Limits on short-range order in an alloy on the pyrochlore lattice

The infinite pyrochlore lattice has sites (0,0,0), (1,1,0), (1,0,1), (0,1,1), repeated with periods (2,2,0), (2,0,2) and (0,2,2), with metric R² = x² + y² + z². A fraction θ of the sites hold solute atoms (n = 1), and the rest host atoms (n = 0). Each symmetry class of pairs has a mean P = ⟨nᵢnⱼ⟩ and a Warren–Cowley parameter α = (P − θ²)/(θ − θ²).

class | R² | example | pairs per site
1 | 2 | (0,0,0) to (1,1,0) | 3
2 | 6 | (0,0,0) to (2,−1,1) | 6
3 | 8 | (0,0,0) to (−2,2,0), no site at its midpoint | 3
4 | 10 | (0,0,0) to (−3,1,0) | 6

Bound α₄ from both sides, over all arrangements with (θ, α₁, α₂, α₃) = (1/5, 0.3, −0.25, −0.1), (1/4, 0.7, 0.8, 0.7), (2/5, −0.25, −0.25, 0.4) or (1/3, 0.4, −0.2, −0.3).

An inequality that holds in every state of a small cluster can be averaged over all the cluster's symmetry images. That makes it a linear constraint on the moments (θ, P₁, P₂, P₃, P₄) in any configuration, periodic or not. Below, a, b, c, … are the values on a cluster's sites, in order, and brackets give the classes of their pairs. Coexisting domains of periodic structures attain any weighted mean of their moments.

For (1/5, 0.3, −0.25, −0.1), P = (1 + 4α)/25.
Trivially P₁ ≥ 0, so α₁ ≥ −1/4. Let I be the pure host, with moments (0, 0, 0, 0, 0). Let II be solute atoms only at (2,0,−2), (1,−2,−1), (−2,1,−1), (1,2,−1), (0,0,0), (−1,−2,1), (3,−2,1), (5,0,1), (−1,2,1), (1,4,1), (1,−1,2), (−1,0,3), (3,0,3), (0,3,3), (1,1,4), with periods (4,4,4), (4,−4,4), (−4,4,4) (64-site cell, space group R-3m), with moments (15/64, 0, 5/64, 7/64, 1/32). The mixture (11/75) I + (64/75) II attains it.
On the pair a (0,0,0), b (1,1,0) [in class 1], L₁ = ⟨b(1−a)⟩ = θ − P₁ ≥ 0.
P₁ = θ − L₁ ≤ 1/5, so α₁ ≤ 1. Let III be the pure solute, with moments (1, 1, 1, 1, 1). The mixture (4/5) I + (1/5) III attains it.

Now fix α₁ = 0.3, so that P₁ = 11/125.
Trivially P₂ ≥ 0, so α₂ ≥ −1/4. Let IV be solute atoms only at (1,3,−2), (0,0,0), (1,1,0), (1,0,1), (0,1,1), (1,−2,3), (0,3,3), (0,4,4), with periods (4,0,0), (2,6,0), (2,0,6) (36-site cell, space group I4₁/amd), with moments (2/9, 1/9, 0, 0, 1/27). Let V be solute atoms only where x − y − z ≡ 2 mod 4 (4-site cell, space group R-3m), with moments (1/4, 0, 0, 1/4, 0). The mixture (14/125) I + (99/125) IV + (12/125) V attains it.
On the triangle a (0,0,0), b (1,1,0), c (2,−1,1) [ab in class 1; ac, bc in 2], the integer N = a+b−c has ⟨N⟩ = θ and ⟨N²⟩ = 3θ + 2P₁ − 4P₂, so N(N−1) ≥ 0 gives L₂ = θ + P₁ − 2P₂ ≥ 0.
P₂ = (θ + P₁ − L₂)/2 ≤ 18/125, so α₂ ≤ 13/20. Let VI be solute atoms only at (0,0,0), (3,2,1), (1,3,2), (2,1,3), with periods (4,0,0), (0,4,0), (0,0,4) (16-site cell, space group P4₃32), with moments (1/4, 0, 1/8, 0, 0). The mixture (58/125) I + (56/125) VI + (11/125) III attains it.

Now fix α₂ = −0.25, so that P₁ = 11/125 and P₂ = 0.
Trivially P₃ ≥ 0, so α₃ ≥ −1/4. Let VII be solute atoms only at (0,0,0), (1,4,1), with periods (2,0,2), (2,4,−2), (−2,4,2) (16-site cell, space group Cmce), with moments (1/8, 0, 0, 0, 1/24). The mixture (2/125) I + (24/125) VII + (99/125) IV attains it.
On a (−1,0,−1), b (0,0,0), c (−2,2,0), d (0,1,1) [ab, bd in 1; ac, ad, cd in 2; bc in 3], N = a−b+c+d has ⟨N⟩ = 2θ and ⟨N²⟩ = 4θ − 4P₁ + 6P₂ − 2P₃, so N(N−1) ≥ 0 gives L₃ = θ − 2P₁ + 3P₂ − P₃ ≥ 0.
P₃ = θ − 2P₁ + 3P₂ − L₃ ≤ 3/125, so α₃ ≤ −1/10. Let VIII be solute atoms only at (0,0,0), (2,1,3), (1,2,3), (1,1,4), with periods (4,0,0), (0,4,0), (2,2,4) (16-site cell, space group I-42m), with moments (1/4, 1/8, 0, 0, 1/12). The mixture (1/5) I + (12/125) V + (88/125) VIII attains it.

Now fix α₃ = −0.1, so that P₁ = 11/125, P₂ = 0 and P₃ = 3/125.
Trivially P₄ ≥ 0, so α₄ ≥ −1/4. Let IX be solute atoms only at (0,0,0), (1,1,0), (1,0,1), (0,1,1), with periods (4,2,−2), (4,−2,2), (2,4,2) (24-site cell, space group Cm), with moments (1/6, 1/12, 0, 0, 0). The mixture (56/125) IX + (57/125) IV + (12/125) V only reaches −13/90.
On (3,−1,0), (0,0,0), (1,0,1) [bc in 1; ac in 2; ab in 4], (a−b+c)(a−b+c−1) ≥ 0 gives L₄ = θ − P₁ + P₂ − P₄ ≥ 0.
P₄ = θ − P₁ + P₂ − L₄ ≤ 14/125, so α₄ ≤ 9/20. Let X be solute atoms only at (0,0,0), (1,1,0), (1,0,1), (0,1,1), with periods (4,0,0), (0,4,0), (0,0,4) (16-site cell, space group P-43m), with moments (1/4, 1/8, 0, 0, 1/8). Let XI be solute atoms only where z ≡ 0 mod 3 (12-site cell, space group I4₁/amd), with moments (1/3, 1/9, 0, 1/9, 2/9). The mixture (34/125) I + (64/125) X + (27/125) XI attains it. These bounds on α₄ span 56% of a lone pair's range, −1/4 to 1.

For (1/4, 0.7, 0.8, 0.7), P = (1 + 3α)/16, so P₁ = 31/160, P₂ = 17/80 and P₃ = 31/160.
On a (3,−1,0), b (4,0,0), c (1,1,0), d (2,2,0), e (2,−1,1), f (1,0,1), g (4,1,1) [ab, ae, bg, cd, cf, ef in 1; af, ag, be, ce, df, dg in 2; ac, bd, eg in 3; ad, bc, bf, cg, de, fg in 4], N = b+c+f+g−a−d−e has ⟨N⟩ = θ and ⟨N²⟩ = 7θ − 12P₂ − 6P₃ + 12P₄, so N(N−1) ≥ 0 gives L₅ = θ − 2P₂ − P₃ + 2P₄ ≥ 0.
P₄ = (2P₂ + P₃ + L₅ − θ)/2 ≥ 59/320, so α₄ ≥ 13/20. Let XII be solute atoms only where x + y − z ≡ 0 mod 8 (8-site cell, space group R-3m), with moments (3/8, 1/4, 1/8, 1/8, 0). The mixture (183/320) I + (3/160) V + (3/16) VI + (3/80) XII + (59/320) III attains it.
On a (3,0,−1), b (2,1,−1), c (3,−1,0), d (0,0,0), e (1,1,0), f (2,2,0), g (2,−1,1), k (1,0,1), l (0,1,1), m (3,2,1), o (2,0,2), p (3,1,2), add these lines, whose means follow the arrows:
  2(a + b + c + f + g + m + o + p) → 16θ
  4dl + 2(ab + cg + de + dk + el + fm + kl + op) + bf + go → 22P₁
  −(ae + bk + ck + eg + em + eo + fk + kp) − 2(bd + dg + fl + lo) → −16P₂
  am + cp → 2P₃
  −2(ad + ao + ap + bo + bp + cd + cf + cm + fg + gm + lm + lp) → −24P₄
Over 2¹² states the least sum is 0, so L₆ = 8θ + 11P₁ − 8P₂ + P₃ − 12P₄ ≥ 0.
P₄ = (8θ + 11P₁ − 8P₂ + P₃ − L₆)/12 ≤ 7/32, so α₄ ≤ 5/6. Let XIII be solute atoms only at (0,0,0), (1,5,0), (1,0,1), (3,2,1), (2,3,1), (0,5,1), (0,2,2), (1,3,2), with periods (2,0,2), (2,4,−2), (−2,4,2) (16-site cell, space group C2/c), with moments (1/2, 1/6, 1/4, 1/6, 1/3). Let XIV be solute atoms only at (0,0,0), (0,1,1), (2,0,2), (1,3,2), (3,0,3), (0,3,3), (1,1,4), (1,0,5), with periods (4,0,0), (0,4,0), (2,2,4) (16-site cell, space group I-42d), with moments (1/2, 1/6, 1/3, 1/6, 1/4). The mixture (213/320) I + (9/80) XIII + (9/160) XIV + (53/320) III only reaches 33/40. These bounds on α₄ span 14% of a lone pair's range, −1/3 to 1. They rule out α₄ = 0.

For (2/5, −0.25, −0.25, 0.4), P = (4 + 6α)/25, so P₁ = 1/10, P₂ = 1/10 and P₃ = 32/125.
On a (1,1,0), b (2,2,0), c (1,0,1), d (0,1,1), e (3,2,1), f (2,3,1), g (2,0,2), k (3,1,2), l (0,2,2), m (1,3,2), o (2,1,3), p (1,2,3), add:
  −4(a + b + c + d + e + f + g + k + l + m + o + p) → −48θ
  ab + ac + ad + be + bf + cd + cg + dl + ef + ek + fm + gk + go + ko + lm + lp + mp + op → 18P₁
  ae + af + ag + al + bc + bd + bk + bm + ck + cl + co + dg + dm + dp + eg + em + eo + fk + fl + fp + gp + kp + lo + mo → 24P₂
  ak + am + bg + bl + ce + cp + df + do + ep + fo + gl + km → 12P₃
  ao + ap + bo + bp + cf + cm + de + dk + el + fg + gm + kl → 12P₄
Over 2¹² states the least sum is −10, so L₇ = 5 − 24θ + 9P₁ + 12P₂ + 6P₃ + 6P₄ ≥ 0.
P₄ = (24θ + L₇ − 5 − 9P₁ − 12P₂ − 6P₃)/6 ≥ 241/1500, so α₄ ≥ 1/360. Let XV be solute atoms only at (1,0,1), (0,1,1), (0,3,3), (0,1,5), with periods (2,0,2), (0,4,0), (−2,2,4) (12-site cell, space group P-1), with moments (1/3, 1/18, 1/18, 1/4, 1/18). Let XVI be solute atoms only at (0,1,−3), (0,2,−2), (0,0,0), (0,4,0), (0,1,1), (1,4,1), (0,−1,3), (−1,0,3), (1,2,3), (0,3,3), (1,0,5), (0,2,6), with periods (2,−2,0), (4,4,0), (2,2,8) (32-site cell, space group P2₁/c), with moments (3/8, 1/12, 1/12, 5/24, 1/6). Let XVII be solute atoms only at (1,3,−2), (0,0,0), (1,1,0), (0,4,0), (1,5,0), (−1,1,2), (1,3,2), (−1,0,3), (0,3,3), (1,1,4), with periods (2,−2,0), (4,4,0), (2,0,6) (24-site cell, space group C2/c), with moments (5/12, 1/9, 1/9, 5/18, 1/6). The mixture (27/500) XV + (73/250) XVI + (327/500) XVII attains it.
On a cluster of 18 sites, optimized weights (not listed), checked on all 2¹⁸ states, give L₈ = 7θ + 14P₁ − 2P₂ − 7P₃ − 12P₄ ≥ 0.
P₄ = (7θ + 14P₁ − 2P₂ − 7P₃ − L₈)/12 ≤ 23/125, so α₄ ≤ 1/10. Let XVIII be solute atoms only at (2,1,−5), (0,0,−4), (2,2,−4), (−1,3,−4), (0,−2,−2), (1,−1,−2), (−2,0,−2), (2,0,−2), (−1,1,−2), (3,1,−2), (0,2,−2), (1,3,−2), (0,0,0), (2,2,0), (−1,3,0), (1,5,0), (2,−1,1), (0,1,1), (3,2,1), (1,4,1), (1,−2,3), (0,−1,3), (−1,0,3), (3,0,3), (−2,1,3), (2,1,3), (1,2,3), (0,3,3), (2,−1,5), (1,0,5), (0,1,5), (−1,2,5), (3,2,5), (2,3,5), (1,4,5), (0,5,5), (0,−1,7), (3,0,7), (1,2,7), (1,1,8), with periods (4,4,0), (4,−4,0), (4,0,12) (96-site cell, space group C2/c), with moments (5/12, 1/9, 1/9, 1/4, 5/24). Let XIX be solute atoms only where y ≡ 1 mod 2 (4-site cell, space group Imma), with moments (1/2, 1/6, 1/6, 1/2, 1/6). The mixture (14/125) V + (108/125) XVIII + (3/125) XIX attains it. These bounds on α₄ span 5.8% of a lone pair's range, −2/3 to 1. They rule out α₄ = 0.

For (1/3, 0.4, −0.2, −0.3), P = (1 + 2α)/9, so P₁ = 1/5, P₂ = 1/15 and P₃ = 2/45.
On a (3,0,−1), b (2,1,−1), c (3,−1,0), d (4,0,0), e (1,1,0), f (2,2,0), g (2,−1,1), k (1,0,1), l (0,1,1), m (4,1,1), o (3,2,1), p (2,3,1), r (2,0,2), s (3,1,2), t (0,2,2), u (1,3,2), v (2,1,3), w (1,2,3), add:
  −2(b + g + l + m + p + v) − 4(a + c + d + t + u + w) − 6(e + f + k + o + r + s) → −72θ
  −2(ab + be + bf + cg + dm + el + fp + gk + gr + kl + lt + mo + ms + op + pu + rv + sv + vw) − 4(ef + ek + fo + kr + os + rs) → −60P₁
  5(bk + bo + eg + ep + fl + fm + gs + kv + lr + mr + ov + ps) + 4(eo + er + fk + fs + ks + or) + 3(ae + af + ck + cr + do + ds + et + fu + kt + ou + rw + sw) + 2(ag + am + bc + bd + cm + dg + lu + lw + pt + pw + tv + uv) → 144P₂
  4(es + fr + ko) → 12P₃
  2(ar + as + cf + co + de + dk + ew + fw + ku + ot + ru + st) + br + bs + em + ev + fg + fv + go + km + kp + lo + ls + pr → 36P₄
Over 2¹⁸ states the least sum is −24, so L₉ = 2 − 6θ − 5P₁ + 12P₂ + P₃ + 3P₄ ≥ 0.
P₄ = (6θ + 5P₁ + L₉ − 2 − 12P₂ − P₃)/3 ≥ 7/135, so α₄ ≥ −4/15. Let XX be solute atoms only at (0,−1,−1), (−1,0,−1), (−1,−1,0), (−4,0,0), (0,0,0), (1,1,0), (1,0,1), (0,1,1), (0,0,4), (1,1,4), (3,3,4), (1,0,5), (0,1,5), (0,3,7), with periods (2,4,−2), (−2,4,2), (6,0,6) (48-site cell, space group Cmce), with moments (7/24, 1/6, 1/24, 0, 1/18). Let XXI be solute atoms only at (0,0,0), (1,0,1), (1,3,2), (0,1,5), with periods (2,0,2), (0,4,0), (−2,2,4) (12-site cell, space group Imm2), with moments (1/3, 7/36, 1/18, 1/18, 1/12). Let XXII be solute atoms only at (0,−4,0), (0,0,0), (1,1,0), (0,4,0), (1,5,0), (1,−4,1), (1,0,1), (0,1,1), (1,4,1), (0,5,1), (1,−1,2), (0,7,3), (0,1,5), with periods (2,0,2), (−2,2,4), (4,8,−4) (32-site cell, space group C2/m), with moments (13/32, 13/48, 13/96, 3/32, 5/48). Let XXIII be solute atoms only where 9x + 7y + z ≡ 0, 2, 8, 14, 16 mod 24 (24-site cell, space group C2/m), with moments (11/24, 1/3, 5/24, 1/8, 1/12). The mixture (1/3) XX + (1/2) XXI + (2/15) XXII + (1/30) XXIII only reaches −37/240.
On a (2,0,−2), b (2,−2,0), c (3,−1,0), d (0,0,0), e (1,1,0) [bc, de in 1; ac, ae in 2; ab, ad, bd, ce in 3; be, cd in 4], N = a+b−c+d−e has ⟨N⟩ = θ and ⟨N²⟩ = 5θ − 4P₁ − 4P₂ + 8P₃ − 4P₄, so N(N−1) ≥ 0 gives L₁₀ = θ − P₁ − P₂ + 2P₃ − P₄ ≥ 0.
P₄ = θ − P₁ − P₂ + 2P₃ − L₁₀ ≤ 7/45, so α₄ ≤ 1/5. Let XXIV be solute atoms only where y ≡ 0, 1 mod 4 (8-site cell, space group P-4m2), with moments (1/2, 1/3, 1/6, 1/6, 1/3). The mixture (1/45) I + (8/45) X + (8/15) XX + (4/15) XXIV only reaches 2/15. These bounds on α₄ span 31% of a lone pair's range, −1/2 to 1.

The searches whose results were kept took 3 s.